Building the Kantorovich potential of four electrons on 8 sites of a diamond lattice

A finite lattice model has four electrons, at most one per site. With coordinates in units of 1/√3, the sites are A (3,1,0), B (2,0,1), C (0,2,1), D (4,2,1), E (1,1,2), F (3,3,2), G (2,2,3), H (3,1,4). The screened pair energy 200 exp(−r/2)/r is rounded to w = 121, 54, 40, 27, 23 at squared distances r² = 1, 8/3, 11/3, 16/3, 19/3. The mean occupations are ρ = A 0.6, B 0.3, C 0.9, D 0.3, E 0.3, F 0.3, G 0.4, H 0.9. A plan is a mixture of configurations (lists of occupied sites) with these means, and V is the least mean repulsion of any plan. No quantum state with these occupations has less.

The pair energies are
    B  C   D   E   F   G   H
A 121 40 121  54  54  40  27
B     54  54 121  40  54  40
C         27 121  40  54  23
D             40 121  54  40
E                 54 121  54
F                    121  54
G                        121

Given any potential u on the sites, call a configuration's repulsion minus its sum of u its net energy. If c is the lowest of the 70 net energies, averaging gives V ≥ c + Σ u_i ρ_i. Start from the Hartree potential Σ_{j≠i} w_ij ρ_j, rounded: u = A 181, B 243, C 139, D 219, E 303, F 230, G 287, H 142. The lowest is BDEG, with c = 444 − 243 − 219 − 303 − 287 = −608, so V ≥ −608 + 774.8 = 166.8.

If every lowest configuration has at most k electrons in a set S, but ρ(S) > k, raising u on S by δ gains δ(ρ(S) − k), until a fuller configuration ties. Each step scans many sets for an S with a large gain. It lists the configurations that are lowest, then one that ties with them soonest and its present net energy.
1. S = CEH has ρ = 2.1 but gets 1 from BDEG. AEFH has 2 there, at 297 − 181 − 303 − 230 − 142 = −559, so δ = 49. Now u = (181, 243, 188, 219, 352, 230, 287, 191), c = −657, V ≥ 220.7.
2. S = ABCH has ρ = 2.7 but gets at most 2 from AEFH, BDEG. BCDH has 3 there, at 238 − 243 − 188 − 219 − 191 = −603, so δ = 54. Now u = (235, 297, 242, 219, 352, 230, 287, 245), c = −765, V ≥ 258.5.
3. S = ACDFGH has ρ = 3.4 but gets 3 from AEFH, BCDH. ACFH has 4 there, at 238 − 235 − 242 − 230 − 245 = −714, so δ = 51. Now u = (286, 297, 293, 270, 352, 281, 338, 296), c = −918, V ≥ 278.9.
4. S = CEG has ρ = 1.6 but gets 1 from ACFH, AEFH, BCDH. ACEH has 2 there, at 319 − 286 − 293 − 352 − 296 = −908, so δ = 10. Now u = (286, 297, 303, 270, 362, 281, 348, 296), c = −928, V ≥ 284.9.
5. S = ABCDEFG has ρ = 3.1 but gets 3 from ACEH, ACFH, ACGH, AEFH, BCDH. BCDG has 4 there, at 297 − 297 − 303 − 270 − 348 = −921, so δ = 7. Now u = (293, 304, 310, 277, 369, 288, 355, 296), c = −949, V ≥ 285.6.
6. S = BCEFGH has ρ = 3.1 but gets 3 from ACEH, ACFH, ACGH, AEFH, BCDG, BCDH. BCFH has 4 there, at 251 − 304 − 310 − 288 − 296 = −947, so δ = 2. Now u = (293, 306, 312, 277, 371, 290, 357, 298), c = −955, V ≥ 285.8.
7. S = CDEFGH has ρ = 3.1 but gets 3 from ACEH, ACFH, ACGH, AEFH, BCDG, BCDH, BCFH. CDEH has 4 there, at 305 − 312 − 277 − 371 − 298 = −953, so δ = 2. Now u = (293, 306, 314, 279, 373, 292, 359, 300), c = −961, V ≥ 286.

The lowest configurations can now be mixed into ρ, and such a plan attains the bound:
probability | configuration | repulsion | sum of u
0.3 | ACGH | 40 + 40 + 27 + 54 + 23 + 121 = 305 | 1266
0.1 | ACEH | 40 + 54 + 27 + 121 + 23 + 54 = 319 | 1280
0.1 | ACFH | 40 + 54 + 27 + 40 + 23 + 54 = 238 | 1199
0.1 | AEFH | 54 + 54 + 27 + 54 + 54 + 54 = 297 | 1258
0.1 | BCDG | 54 + 54 + 54 + 27 + 54 + 54 = 297 | 1258
0.1 | BCDH | 54 + 54 + 40 + 27 + 23 + 40 = 238 | 1199
0.1 | BCFH | 54 + 40 + 40 + 40 + 23 + 54 = 251 | 1212
0.1 | CDEH | 27 + 121 + 23 + 40 + 40 + 54 = 305 | 1266
Hence V = 0.3·305 + 0.1·319 + 0.1·238 + 0.1·297 + 0.1·297 + 0.1·238 + 0.1·251 + 0.1·305 = 286, which is 101.21 below the mean field, Σ_{i<j} w_ij ρ_i ρ_j = 387.21. Relative to that 101.21, the gap was 118% initially, 27% after step 2, 1.1% after step 4 and 0.20% after step 6.